# Squares that vanish on the high-spin state: 3 electrons in 3 orbitals of CuHCl₃²⁻

CuHCl₃²⁻, tetrahedral at the metal. Bond lengths in Å: Cu–H 1.51. We keep 3 electrons in 3 localized ROHF/def2-SVP orbitals of the doublet, and freeze the other 80. Filled in the mean field: 1 = σ(Cu–H). Half filled: 2 = d(Cu). Empty: 3 = σ*(Cu–H).

H = Σ h_pq E_pq + ½ Σ (pq|rs) (E_pq E_rs − δ_qr E_ps), where E_pq = a†_p↑ a_q↑ + a†_p↓ a_q↓. It is defined by these rounded integrals, in units of 10 millihartree, with h_pq = h_qp and (pq|rs) = (qp|rs) = (rs|pq). Any others are zero.
h11 = −101, h22 = −109, h33 = −21, h12 = 14, h13 = 8, h23 = 3
(11|11) = 55, (11|22) = 39, (11|33) = 30, (22|22) = 99, (22|33) = 34, (33|33) = 27
(12|12) = 4, (13|13) = 4, (23|23) = 1
(11|12) = 1, (11|13) = −9, (11|23) = −2, (22|12) = −16, (22|13) = 2, (22|23) = −3, (33|12) = −1, (33|13) = −2, (33|23) = −1
(12|13) = −2, (13|23) = 1

Proved bounds are rounded outwards. Means, estimates and other approximate numbers below are rounded one at a time, so a list of them can miss its exact total in the last digit, and one that shows as zero may just be small.

The determinant |↑↑↑⟩, with every spin up, is the only one with its spin, so it is an exact eigenstate. Its energy is E₀ = −101 − 109 − 21 + 39 + 30 + 34 − 4 − 4 − 1 = −137. Is it the lowest state of 3 electrons, and by how much? The aim is to decide that by writing H − E₀ as a sum of squares |A|² = A†A with nothing left over.

Let E be the lowest energy. Diagonalizing in floating point puts it below E₀, so first prove that.

## A trial state

H is small enough to diagonalize numerically, so we use the ground state and its energy to choose a short trial state, allowing up to seven configurations and 26 determinants in all. For an upper bound, mix these configurations, where |2↑0⟩ means a†_1↑ a†_1↓ a†_2↑ acting on the vacuum, and so on:
φ1 = |2↑0⟩
φ2 = |0↑2⟩
The determinant |2↑0⟩ has the energy −2·101 − 109 + 55 + 2·39 − 4 = −182. By the Slater–Condon rules, the lower triangle of ⟨φi|H + 182|φj⟩ is
φ1: 0
φ2: 4, 125
Take ψ = 20 φ1 − φ2. Then ⟨ψ|H + 182|ψ⟩ = −35 and ⟨ψ|ψ⟩ = 401, so E ≤ −182 − 35/401 ≤ −182.08.

That is at least 45.08 below E₀, so the high-spin state isn't the ground state, and something must be left over. The same squares will then bound how much lower the other spins can be.

## Which squares can appear

The squares must add up to zero in this state, so each A must annihilate it. Write E12 for E_pq with p = 1 and q = 2, n1 = E11 and T12 = E12 + E21. The state has no singlet pair to remove and no room to add one, so P_pp = a_p↓ a_p↑ and P_pq = a_q↓ a_p↑ + a_p↓ a_q↑ annihilate it, and so do their adjoints. No electron can move either, so E_pq − δ_pq annihilates it too. Operators that remove a triplet pair don't, so the repulsion of triplet pairs has to be disposed of in some other way. Between the pairs pq and rs it is (pr|qs) − (ps|qr), with the lower triangle
12: 35
13: 0, 26
23: −2, −2, 33

## Cancelling the triplet repulsion

Each electron has two partners, so for any symmetric matrix λ we may subtract λ(1) + λ(2) from the repulsion of every pair if we add 2 λ to h. With three orbitals, λ has just as many elements as the triplet matrix, and cancels it exactly. The diagonal needs λ_pp + λ_qq = (pp|qq) − (pq|pq), and the rest λ_pq = (pq|rr) − (pr|rq), where r is the third orbital:
λ11 = 14, λ22 = 21, λ33 = 12, λ12 = −2, λ13 = 2

What remains is H − E₀ = Σ M_xy P_x†P_y + f. Between the pairs pq and rs, M is half of (pr|qs) + (ps|qr) for the shifted repulsion:
P11: 27
P22: 4, 57
P33: 4, 1, 3
P12: 3, −14, 1, 4
P13: −11, 0, −4, −2, 4
P23: −2, −3, −1, 0, 1, 1
The one-electron part f vanishes in the high-spin state. With its highest level taken as zero, it is
f = 146 − 76 n1 − 70 n2 + 10 T12 + 12 T13 + 3 T23

## Paying for the one-electron part

Let N_s = Σ |P_pp|² + ½ Σ_{p<q} |P_pq|² count the singlet pairs. It equals (3.75 − S(S + 1))/2 for total spin S, and so does the same sum for the adjoints. Call the margin of a matrix the largest γ for which its quadratic form is still a sum of squares after subtracting γ N_s. It is the lowest eigenvalue between normalized pairs, which we round down and check exactly. M has the margin −2.74, but f favours pairing the electrons in its lowest eigenvectors, and has to be paid for first.

The squares of the adjoints supply one-electron terms. For different p, q and r,
P_pp P_pp† − P_pp† P_pp = 1 − n_p
P_pq P_pq† − P_pq† P_pq = 2 − n_p − n_q
P_pq P_pp† − P_pp† P_pq = −E_pq
P_rq P_rp† − P_rp† P_rq = −E_pq
So look for a symmetric Q with Σ Q_xy (P_y P_x† − P_x† P_y) = f, up to a multiple of the fixed number of electrons. Then what remains is Σ Q_xy P_y P_x† + Σ (M − Q)_xy P_x†P_y. The simplest solution pays for each level with its own P_pp, and for each hop with the P_pp of the lower of its two orbitals:
Q(P11, P11) = 76, Q(P22, P22) = 70, Q(P11, P12) = −10, Q(P11, P13) = −12, Q(P22, P23) = −3
Q has the margin −5.96 and M − Q has −57.08, so H − E₀ ≥ −63.04 N_s.

There are more unknowns than equations, so the other pairs can share the load. A numerical search for the largest total margin reaches about −30.19 (computed, not proved), and its rounded Q is
Q(P11, P11) = 57.1, Q(P22, P22) = 53.4, Q(P33, P33) = 0.1, Q(P12, P12) = 19.1, Q(P13, P13) = 2.4, Q(P23, P23) = 0.1, Q(P11, P22) = 3.9, Q(P11, P33) = 2.7, Q(P11, P12) = 3, Q(P11, P13) = −11.2, Q(P11, P23) = −1.6, Q(P22, P12) = −13.3, Q(P22, P23) = −0.7, Q(P33, P12) = 0.5, Q(P33, P13) = −0.6, Q(P33, P23) = −0.1, Q(P12, P13) = −2.2, Q(P12, P23) = −0.2, Q(P13, P23) = 0.3
Q has the margin −0.07 and M − Q has −30.27, so H − E₀ ≥ −30.34 N_s.

## Result

So it is proved that the ground state of this Hamiltonian lies between 45.08 and 45.51 below the high-spin state, and that each spin obeys the bound in the table.
The last column comes from diagonalizing in floating point, and isn't part of the proof.

| S | N_s | lower bound on its energy minus E₀ | computed |
| --- | --- | --- | --- |
| 1/2 | 1.5 | −45.51 | −45.23 |

# The same method for 3 electrons in 3 orbitals of CuHCl₃²⁻ with its Cu–H bond stretched to 1.75 Å

CuHCl₃²⁻, tetrahedral at the metal, with its Cu–H bond stretched from 1.51 to 1.75 Å. We keep 3 electrons in 3 localized ROHF/def2-SVP orbitals of the doublet, and freeze the other 80. Filled in the mean field: 1 = σ(Cu–H). Half filled: 2 = d(Cu). Empty: 3 = σ*(Cu–H).

H = Σ h_pq E_pq + ½ Σ (pq|rs) (E_pq E_rs − δ_qr E_ps), where E_pq = a†_p↑ a_q↑ + a†_p↓ a_q↓. It is defined by these rounded integrals, in units of 10 millihartree, with h_pq = h_qp and (pq|rs) = (qp|rs) = (rs|pq). Any others are zero.
h11 = −89, h22 = −106, h33 = −23, h12 = 11, h13 = 6, h23 = 2
(11|11) = 52, (11|22) = 34, (11|33) = 29, (22|22) = 104, (22|33) = 34, (33|33) = 27
(12|12) = 3, (13|13) = 5, (23|23) = 1
(11|12) = 2, (11|13) = −8, (11|23) = −2, (22|12) = −13, (22|13) = 2, (22|23) = −1, (33|12) = −1, (33|13) = −1, (33|23) = −1
(12|13) = −2, (13|23) = 1

The determinant |↑↑↑⟩, with every spin up, is the only one with its spin, so it is an exact eigenstate. Its energy is E₀ = −89 − 106 − 23 + 34 + 29 + 34 − 3 − 5 − 1 = −130. Is it the lowest state of 3 electrons, and by how much? The aim is to decide that by writing H − E₀ as a sum of squares |A|² = A†A with nothing left over.

Let E be the lowest energy. Diagonalizing in floating point puts it below E₀, so first prove that.

## A trial state

H is small enough to diagonalize numerically, so we use the ground state and its energy to choose a short trial state, allowing up to seven configurations and 26 determinants in all. For an upper bound, mix these configurations, where |2↑0⟩ means a†_1↑ a†_1↓ a†_2↑ acting on the vacuum, and so on:
φ1 = |2↑0⟩
φ2 = |0↑2⟩
The determinant |2↑0⟩ has the energy −2·89 − 106 + 52 + 2·34 − 3 = −167. By the Slater–Condon rules, the lower triangle of ⟨φi|H + 167|φj⟩ is
φ1: 0
φ2: 5, 109
Take ψ = 20 φ1 − φ2. Then ⟨ψ|H + 167|ψ⟩ = −91 and ⟨ψ|ψ⟩ = 401, so E ≤ −167 − 91/401 ≤ −167.22.

That is at least 37.22 below E₀, so the high-spin state isn't the ground state, and something must be left over.

## Which squares can appear

The state has no singlet pair to remove and no room to add one, so P_pp = a_p↓ a_p↑ and P_pq = a_q↓ a_p↑ + a_p↓ a_q↑ annihilate it, and so do their adjoints. Operators that remove a triplet pair don't, so the repulsion of triplet pairs has to be disposed of in some other way. Between the pairs pq and rs it is (pr|qs) − (ps|qr), with the lower triangle
12: 31
13: 0, 24
23: −2, −2, 33

## Cancelling the triplet repulsion

Each electron has two partners, so for any symmetric matrix λ we may subtract λ(1) + λ(2) from the repulsion of every pair if we add 2 λ to h. The diagonal needs λ_pp + λ_qq = (pp|qq) − (pq|pq), and the rest λ_pq = (pq|rr) − (pr|rq), where r is the third orbital:
λ11 = 11, λ22 = 20, λ33 = 13, λ12 = −2, λ13 = 2

What remains is H − E₀ = Σ M_xy P_x†P_y + f. Between the pairs pq and rs, M is half of (pr|qs) + (ps|qr) for the shifted repulsion:
P11: 30
P22: 3, 64
P33: 5, 1, 1
P12: 4, −11, 1, 3
P13: −10, 0, −3, −2, 5
P23: −2, −1, −1, 0, 1, 1
The one-electron part f vanishes in the high-spin state. With its highest level taken as zero, it is
f = 139 − 70 n1 − 69 n2 + 7 T12 + 10 T13 + 2 T23

## Paying for the one-electron part

Let N_s = Σ |P_pp|² + ½ Σ_{p<q} |P_pq|² count the singlet pairs. It equals (3.75 − S(S + 1))/2 for total spin S, and so does the same sum for the adjoints. M has the margin −0.89, but f favours pairing the electrons in its lowest eigenvectors, and has to be paid for first.

The simplest solution pays for each level with its own P_pp, and for each hop with the P_pp of the lower of its two orbitals:
Q(P11, P11) = 70, Q(P22, P22) = 69, Q(P11, P12) = −7, Q(P11, P13) = −10, Q(P22, P23) = −2
Q has the margin −4.03 and M − Q has −46.77, so H − E₀ ≥ −50.8 N_s.

A numerical search for the largest total margin reaches about −24.93 (computed, not proved), and its rounded Q is
Q(P11, P11) = 54.8, Q(P22, P22) = 55.5, Q(P33, P33) = 0.3, Q(P12, P12) = 15.5, Q(P13, P13) = 1.7, Q(P11, P22) = 2.9, Q(P11, P33) = 3.3, Q(P11, P12) = 4, Q(P11, P13) = −9.5, Q(P11, P23) = −1.5, Q(P22, P12) = −11.2, Q(P33, P12) = 0.5, Q(P33, P13) = −0.6, Q(P33, P23) = −0.1, Q(P12, P13) = −1.9, Q(P12, P23) = 0.1, Q(P13, P23) = 0.2
Q has the margin −0.17 and M − Q has −25.05, so H − E₀ ≥ −25.22 N_s.

## Result

So it is proved that the ground state of this Hamiltonian lies between 37.22 and 37.83 below the high-spin state, and that each spin obeys the bound in the table.
The last column comes from diagonalizing in floating point, and isn't part of the proof.

| S | N_s | lower bound on its energy minus E₀ | computed |
| --- | --- | --- | --- |
| 1/2 | 1.5 | −37.83 | −37.29 |

# The same method for 3 electrons in 3 orbitals of CuHCl₃²⁻ with its Cu–H bond stretched to 2.45 Å

CuHCl₃²⁻, tetrahedral at the metal, with its Cu–H bond stretched from 1.51 to 2.45 Å. We keep 3 electrons in 3 localized ROHF/def2-SVP orbitals of the doublet, and freeze the other 80. Filled in the mean field: 1 = σ(Cu–H). Half filled: 2 = d(Cu). Empty: 3 = s(Cu).

H = Σ h_pq E_pq + ½ Σ (pq|rs) (E_pq E_rs − δ_qr E_ps), where E_pq = a†_p↑ a_q↑ + a†_p↓ a_q↓. It is defined by these rounded integrals, in units of 10 millihartree, with h_pq = h_qp and (pq|rs) = (qp|rs) = (rs|pq). Any others are zero.
h11 = −69, h22 = −97, h33 = −24, h12 = 6, h13 = 4, h23 = 2
(11|11) = 46, (11|22) = 24, (11|33) = 25, (22|22) = 107, (22|33) = 34, (33|33) = 26
(12|12) = 1, (13|13) = 4, (23|23) = 1
(11|12) = 2, (11|13) = −8, (11|23) = −1, (22|12) = −7, (22|13) = 4, (22|23) = 2, (33|12) = −1
(12|13) = −1

The determinant |↑↑↑⟩, with every spin up, is the only one with its spin, so it is an exact eigenstate. Its energy is E₀ = −69 − 97 − 24 + 24 + 25 + 34 − 1 − 4 − 1 = −113. Is it the lowest state of 3 electrons, and by how much? The aim is to decide that by writing H − E₀ as a sum of squares |A|² = A†A with nothing left over.

Let E be the lowest energy. Diagonalizing in floating point puts it below E₀, so first prove that.

## A trial state

H is small enough to diagonalize numerically, so we use the ground state and its energy to choose a short trial state, allowing up to seven configurations and 26 determinants in all. For an upper bound, mix these configurations, where |2↑0⟩ means a†_1↑ a†_1↓ a†_2↑ acting on the vacuum, and so on:
φ1 = |2↑0⟩
φ2 = |0↑2⟩
The determinant |2↑0⟩ has the energy −2·69 − 97 + 46 + 2·24 − 1 = −142. By the Slater–Condon rules, the lower triangle of ⟨φi|H + 142|φj⟩ is
φ1: 0
φ2: 4, 90
Take ψ = 20 φ1 − φ2. Then ⟨ψ|H + 142|ψ⟩ = −70 and ⟨ψ|ψ⟩ = 401, so E ≤ −142 − 70/401 ≤ −142.17.

That is at least 29.17 below E₀, so the high-spin state isn't the ground state, and something must be left over.

## Which squares can appear

The state has no singlet pair to remove and no room to add one, so P_pp = a_p↓ a_p↑ and P_pq = a_q↓ a_p↑ + a_p↓ a_q↑ annihilate it, and so do their adjoints. Operators that remove a triplet pair don't, so the repulsion of triplet pairs has to be disposed of in some other way. Between the pairs pq and rs it is (pr|qs) − (ps|qr), with the lower triangle
12: 23
13: 0, 21
23: −4, −1, 33

## Cancelling the triplet repulsion

Each electron has two partners, so for any symmetric matrix λ we may subtract λ(1) + λ(2) from the repulsion of every pair if we add 2 λ to h. The diagonal needs λ_pp + λ_qq = (pp|qq) − (pq|pq), and the rest λ_pq = (pq|rr) − (pr|rq), where r is the third orbital:
λ11 = 5.5, λ22 = 17.5, λ33 = 15.5, λ12 = −1, λ13 = 4

What remains is H − E₀ = Σ M_xy P_x†P_y + f. Between the pairs pq and rs, M is half of (pr|qs) + (ps|qr) for the shifted repulsion:
P11: 35
P22: 1, 72
P33: 4, 1, −5
P12: 3, −6, 0, 1
P13: −12, 0, −4, −1, 4
P23: −1, 2, 0, 0, 0, 1
The one-electron part f vanishes in the high-spin state. With its highest level taken as zero, it is
f = 134 − 65 n1 − 69 n2 + 4 T12 + 12 T13 + 2 T23

## Paying for the one-electron part

Let N_s = Σ |P_pp|² + ½ Σ_{p<q} |P_pq|² count the singlet pairs. It equals (3.75 − S(S + 1))/2 for total spin S, and so does the same sum for the adjoints. M has the margin −7.35, but f favours pairing the electrons in its lowest eigenvectors, and has to be paid for first.

The simplest solution pays for each level with its own P_pp, and for each hop with the P_pp of the lower of its two orbitals:
Q(P11, P11) = 65, Q(P22, P22) = 69, Q(P11, P13) = −12, Q(P22, P12) = −4, Q(P22, P23) = −2
Q has the margin −4.17 and M − Q has −31.31, so H − E₀ ≥ −35.48 N_s.

A numerical search for the largest total margin reaches about −19.55 (computed, not proved), and its rounded Q is
Q(P11, P11) = 54.5, Q(P22, P22) = 60.9, Q(P33, P33) = 0.2, Q(P12, P12) = 10.7, Q(P13, P13) = 2.4, Q(P11, P22) = 0.9, Q(P11, P33) = 3, Q(P11, P12) = 3, Q(P11, P13) = −11.5, Q(P11, P23) = −0.8, Q(P22, P12) = −7.2, Q(P22, P23) = −0.8, Q(P33, P12) = 0.1, Q(P33, P13) = −0.6, Q(P12, P13) = −1.2, Q(P12, P23) = 0.1, Q(P13, P23) = 0.2
Q has the margin −0.16 and M − Q has −19.59, so H − E₀ ≥ −19.75 N_s.

## Result

So it is proved that the ground state of this Hamiltonian lies between 29.17 and 29.63 below the high-spin state, and that each spin obeys the bound in the table.
The last column comes from diagonalizing in floating point, and isn't part of the proof.

| S | N_s | lower bound on its energy minus E₀ | computed |
| --- | --- | --- | --- |
| 1/2 | 1.5 | −29.625 | −29.25 |